Lehmann's bounds on two ³T₂ levels of two electrons on charges 1/2, 1, 1, 1 and 1 (centred tetrahedron, R = 2 bohr)

Two electrons move in the continuum around fixed point charges: X(2), X(3), X(4) and X(5) form a regular tetrahedron, at a distance R from X(1) at its centre, where R = 2. In atomic units Ĥ = h₁ + h₂ + 1/r₁₂, with h = −∇²/2 − (1/2)/r_X(1) − 1/r_X(2) − 1/r_X(3) − 1/r_X(4) − 1/r_X(5). Energies omit the Coulomb energy among the centres, 4·(1/2)/2 + 6·1/3.266 ≈ 2.837. The point group is Td, with X(1) at (0, 0, 0) and X(2) at (1.15, 1.15, 1.15) and the others placed by symmetry. In the sector ³T₂ (transforming like z), the levels are E₀ ≤ E₁ ≤ …, with each multiplet counted once. Enclose the lowest few together.

Energy bounds are rounded outwards (lower ones and ρ down, upper ones up), and certified gaps are rounded up. The height above E₀ and its percentage come from the printed bounds.

The states of h below −0.52 are counted by the eigenvalues above 1 of its Birman–Schwinger kernel. Expanding that in 1425 Sturmians, with a bound on the rest, shows that eigenvalue number 27 is at most 0.949, so there are only 26: 4×a₁ + 5×t₂ + 2×e + t₁. Gaussian orbitals |i⟩ approximate those, and a₁ + t₂ + e more allow for correlation. Bounds on their residuals prove h ≥ Σ eᵢ|i⟩⟨i| − 0.52(1 − P), where P projects on all 32. These are the main ones used below, with their radius about the centre of charge, their mean inverse distance from each kind of centre (which shows where they sit) and their e:

orbital | √⟨r²⟩ | ⟨1/r_X(1)⟩ | ⟨1/r_X(2)⟩ | e
1a₁ | 1.74 | 0.82 | 0.51 | −2.0014
1t₂ | 2.30 | 0.51 | 0.53 | −1.5613
2a₁ | 2.96 | 0.66 | 0.40 | −1.1018
2t₂ | 2.96 | 0.40 | 0.38 | −1.0116
3t₂ | 4.4 | 0.30 | 0.27 | −0.7697
4t₂ | 4.6 | 0.26 | 0.25 | −0.6149
5t₂ | 5.6 | 0.23 | 0.22 | −0.5681

Without repulsion a configuration has its bare energy, the sum of its e. A state with an electron outside P is only known to lie above −2.0014 − 0.52 = −2.5214, a ceiling on every bound from these orbitals. Bazley's projection restores part of the repulsion: by Cauchy–Schwarz, 1/r₁₂ is at least the operator that is (Q r₁₂ Q)⁻¹ on a set Q of configurations and 0 elsewhere, so that replacement lowers every level.

Alone in Q, a configuration is lifted by 1/⟨r₁₂⟩, which is less than its true ⟨1/r₁₂⟩, while the others stay at their bare energies. The lowest few are:

sector | configuration | bare | ⟨r₁₂⟩ | bare + 1/⟨r₁₂⟩ | ⟨1/r₁₂⟩
³T₂ | 1a₁ 1t₂ | −2.0014 − 1.5613 = −3.5627 | 3.039 | −3.23 | 0.371
³T₂ | 1a₁ 2t₂ | −2.0014 − 1.0116 = −3.0130 | 3.255 | −2.71 | 0.355
³T₂ | 1a₁ 3t₂ | −2.0014 − 0.7697 = −2.7711 | 4.492 | −2.55 | 0.264
³T₂ | 1t₂ 2a₁ | −1.5613 − 1.1018 = −2.6631 | 3.642 | −2.39 | 0.339
³T₂ | 1a₁ 4t₂ | −2.0014 − 0.6149 = −2.6163 | 4.638 | −2.40 | 0.251
³T₂ | 1t₂ 2t₂ | −1.5613 − 1.0116 = −2.5729 | 3.792 | −2.31 | 0.312
³T₂ | 1a₁ 5t₂ | −2.0014 − 0.5681 = −2.5695 | 5.478 | −2.39 | 0.220

That projection supplies a ρ ≤ Eₙ. Take the lowest n Ritz functions ψ of K correlated Gaussians, with upper bounds λ and residuals r = (Ĥ − λ)ψ. If their matrix of (Ĥ − x)(Ĥ − ρ) has k negative eigenvalues, then at least k levels lie between x and ρ, so Eₙ₋ₖ > x. That is Lehmann's bound. Even with half its kinetic energy, h is certified to stay above −2.5. So with T the electrons' kinetic energy and any s > 0, Ĥ + c ≥ (T + s)/2 for c = 5 + s/2. Dividing the product by Ĥ + c gives a weighted bound, in which (ρ + c)μ takes the place of ‖r‖² when x is near λ, for a certified μ ≥ 2⟨r|(T + s)⁻¹|r⟩. For comparison, "one by one" estimates the gap from applying that to single functions from the top down, each taking as its ρ the better of the result for the level above and Bazley's bound on it.

³T₂ has 5·6 (a₁⊗t₂) + 6·5/2 (t₂⊗t₂) + 6·3 (t₂⊗e) + 6·1 (t₂⊗t₁) + 3·1 (e⊗t₁) = 72 configurations. With Q made from the lowest orbitals:

orbitals | size of Q | E₀ ≥ | E₁ ≥ | E₂ ≥
4 | 1 | −3.2337 | −3.0130 | −2.7711
5 | 2 | −3.2259 | −3.0130 | −2.7711
8 | 5 | −3.2229 | −2.7711 | −2.7035
13 | 12 | −3.2179 | −2.7023 | −2.6163
20 | 27 | −3.2170 | −2.6978 | −2.5695
26 | 47 | −3.2161 | −2.6945 | −2.5387
27 | 52 | −3.2158 | −2.6944 | −2.5384
32 | 72 | −3.2143 | −2.6916 | −2.5360

Take n = 2, ρ = −2.536, s = 1 and c = 5.5. In brackets is each Ritz value's gap to its weighted lower bound, with both rounded outwards:

K | λ₀ | λ₁ | seconds
4 | −3.176 (0.756) | −2.627 (0.789) | 0.5
8 | −3.197 (0.118) | −2.662 (0.618) | 1.5
16 | −3.203 (0.039) | −2.677 (0.225) | 3.7
32 | −3.2064 (0.0085) | −2.6822 (0.0617) | 9.7
64 | −3.2070 (0.0019) | −2.6834 (0.0161) | 30
128 | −3.20719 (0.00037) | −2.6837 (0.0031) | 110

At K = 128, the certified gaps compare with the estimates from the matrix's diagonal alone:

level | ‖r‖²/(ρ − λ) | unweighted gap | μ(ρ + c)/(ρ − λ) | weighted gap | one by one
E₀ | 0.0474/0.67119 ≈ 0.071 | 0.075 | 8.10×10⁻⁵·2.964/0.67119 ≈ 0.00036 | 0.00037 | 0.00044
E₁ | 0.0306/0.1477 ≈ 0.21 | 0.21 | 0.000153·2.964/0.1477 ≈ 0.0031 | 0.0031 | 0.0031

level | leading configurations (uncertified) | best enclosure | height above E₀
E₀ | 1a₁ 1t₂ 98% | [−3.20756, −3.20719] | —
E₁ | 1a₁ 2t₂ 95% | [−2.6868, −2.6837] | [0.52039, 0.52386] (±0.33%)